Building a superpotential for a sum of inverse powers, one function at a time

In the continuum in three dimensions, H = −∇² + V(r) (ħ = 1, mass ½), with V(r) = −2/r − 0.25/r^(3/2). Bound the lowest level E with ℓ = 0 and with ℓ = 1 by factorizing H. Errors are relative to the binding energy.

Bounds are rounded outwards (lower ones down, upper ones up); bounds on L may have an extra margin. Errors come from the printed numbers, unless stated otherwise; those marked "under" are worst cases, rounded up.

For ℓ = 0 and any φ(r), let A = d/dr − 1/r + φ. On reduced radial functions H = A†A + L, where L = V + φ′ + 2φ/r − φ², so E ≥ inf L (Barta), as A†A ≥ 0. If the solution of Au = 0 has a finite norm and energy, it gives the upper bound ⟨L⟩. Maximizing inf L is a convex problem. Of 28 candidate terms, each step adds the one that does best and can be rounded and proved in interval arithmetic, with near ties going to the shorter formula. A few of the others, picked by rank, are compared with it, using unrounded and uncertified optima. The tables give each step's bounds, L at a few radii, and the time to round and prove the lower bound. Errors are measured from the middle of the node count's interval.

1. Alone, 1/√r leaves an error of 86%. Using 1/r^(3/4) instead would make it 2.2 times as large, and using 1/r instead would make it 4.7 times as large. With φ = 1/√r, L = 1.25/r^(3/2) − 3/r ≥ −2.57, tightest at r ≈ 0.39. Here u = r exp(−2√r).
2. Adding a constant removes 98% of the error. That gain would be 91% as large with r/√(0.04 + r²), 80% with e^(−0.2r) and under 1% with 1/r. With φ = 0.167/√r + 1.1, L = 0.0005/r^(3/2) + 0.172111/r − 0.3674/√r − 1.21 ≥ −1.406, tightest at r ≈ 0.89. Here u = r exp(−0.334√r − 1.1r).
3. Adding 1/(1 + r) removes 94% of the error. That gain would be 95% as large with 1/r^(3/4), 89% with 1/r and 71% with r e^(−0.25r²). With φ = 0.1667/√r + 1.13 − 0.0793/(1 + r), L = 0.00005/r^(3/2) + 0.23221111/r − 0.376742/√r − 1.2769 − 0.1586/(r(1 + r)) + 0.02643862/(√r (1 + r)) + 0.179218/(1 + r) + 0.07301151/(1 + r)² ≥ −1.38, tightest at r ≈ 0.40 and 1.5.
4. Adding r/√(0.04 + r²) removes 66% of the error. That gain would be 82% as large with 1/r^(3/4). With φ = 0.167/√r + 1.114 − 0.0792/(1 + r) + 0.01492r/√(0.04 + r²), φ′ = −0.0835/r^(3/2) + 0.0792/(1 + r)² + 0.0746/(1 + 25r²)^(3/2) and L ≥ −1.37888, tightest at r ≈ 0.37 and 1.4.
5. Adding r e^(−0.25r²) removes 65% of the error. That gain would be 96% as large with r/(4 + r²). With φ = 0.1667/√r + 1.1196 − 0.08354/(1 + r) + 0.0137r/√(0.04 + r²) − 0.0023r e^(−0.25r²), φ′ = −0.08335/r^(3/2) + 0.08354/(1 + r)² + 0.0685/(1 + 25r²)^(3/2) + 0.00115(r² − 2)e^(−0.25r²) and L ≥ −1.3785, tightest at r ≈ 0.39, 1.2 and 2.9.

A validated node count gives −1.37829806 < E < −1.37829804.
step | lower | error | upper | error | L(0.1) | L(0.52) | L(1.1) | L(1.9) | L(4) | time
1 | −2.57 | 86% | −1.06 | 23% | 9.53 | −2.44 | −1.64 | −1.10 | −0.59 | 10 ms
2 | −1.406 | 2.0% | −1.37801 | 0.021% | −0.635 | −1.387 | −1.403 | −1.386 | −1.351 | 20 ms
3 | −1.38 | 0.12% | −1.3782951 | 0.00021% | −1.2871 | −1.3797 | −1.3797 | −1.3797 | −1.3737 | 70 ms
4 | −1.37888 | 0.042% | −1.37829735 | 0.000051% | −1.37812 | −1.37863 | −1.37877 | −1.37839 | −1.37199 | 0.1 s
5 | −1.3785 | 0.015% | −1.378297994 | under 5×10⁻⁶% | −1.37760 | −1.37841 | −1.37849 | −1.37832 | −1.37756 | 0.2 s

Refitting without one term multiplies the final unrounded error by ∞ (1/√r), 160 (a constant), 35 (1/(1 + r)), 7.0 (r/√(0.04 + r²)) and 3.0 (r e^(−0.25r²)).

For ℓ = 1, L = V + φ′ + 4φ/r − φ².

1. Alone, 1/√r leaves an error of 32%. Using 1/r^(3/4) instead would make it 1.7 times as large, and using 1/r instead would make it 2.7 times as large. With φ = 1/√r, L = 3.25/r^(3/2) − 3/r ≥ −0.379, tightest at r ≈ 2.6. Here u = r² exp(−2√r).
2. Adding r/√(4 + r²) removes 93% of the error. That gain would be 106% as large with a constant (which couldn't be rounded and proved). With φ = 0.43/√r + 0.38r/√(4 + r²), L = 1.255/r^(3/2) − 2.1849/r + 1.9/√(4 + r²) − 0.3268√r/√(4 + r²) − 0.1444r²/(4 + r²) − 0.38r²/(4 + r²)^(3/2) ≥ −0.2943, tightest at r ≈ 4.2. Here u = r² exp(−0.86√r − 0.38√(4 + r²)).
3. Adding a constant removes 92% of the error. That gain would be 86% as large with r e^(−0.05r). With φ = 0.072/√r + 0.013r/√(4 + r²) + 0.5061, L = 0.002/r^(3/2) + 0.019216/r − 0.0728784/√r − 0.25613721 + 0.065/√(4 + r²) − 0.001872√r/√(4 + r²) − 0.0131586r/√(4 + r²) − 0.000169r²/(4 + r²) − 0.013r²/(4 + r²)^(3/2) ≥ −0.28806, tightest at r ≈ 3.9.

A validated node count gives −0.28751219 < E < −0.28751218.
step | lower | error | upper | error | L(1) | L(2.5) | L(4.2) | L(6.6) | L(10) | time
1 | −0.379 | 32% | −0.253 | 12% | 0.250 | −0.378 | −0.337 | −0.263 | −0.197 | 6 ms
2 | −0.2943 | 2.4% | −0.28732 | 0.067% | −0.2892 | −0.2848 | −0.2942 | −0.2860 | −0.2685 | 30 ms
3 | −0.28806 | 0.19% | −0.2875108 | 0.00048% | −0.28665 | −0.28751 | −0.28804 | −0.28722 | −0.28570 | 80 ms

At step 2 the dual optimum (uncertified), the lowest-energy distribution that these terms can't rule out, puts probabilities 0.051 and 0.949 at r ≈ 0.984 and 4.16. Its ⟨r⟩ ≈ 4.00 and ⟨V⟩ ≈ −0.601 compare with the true 4.53 and −0.595.

These factorizations alone put the excitation energy between 1.09023 and 1.09099.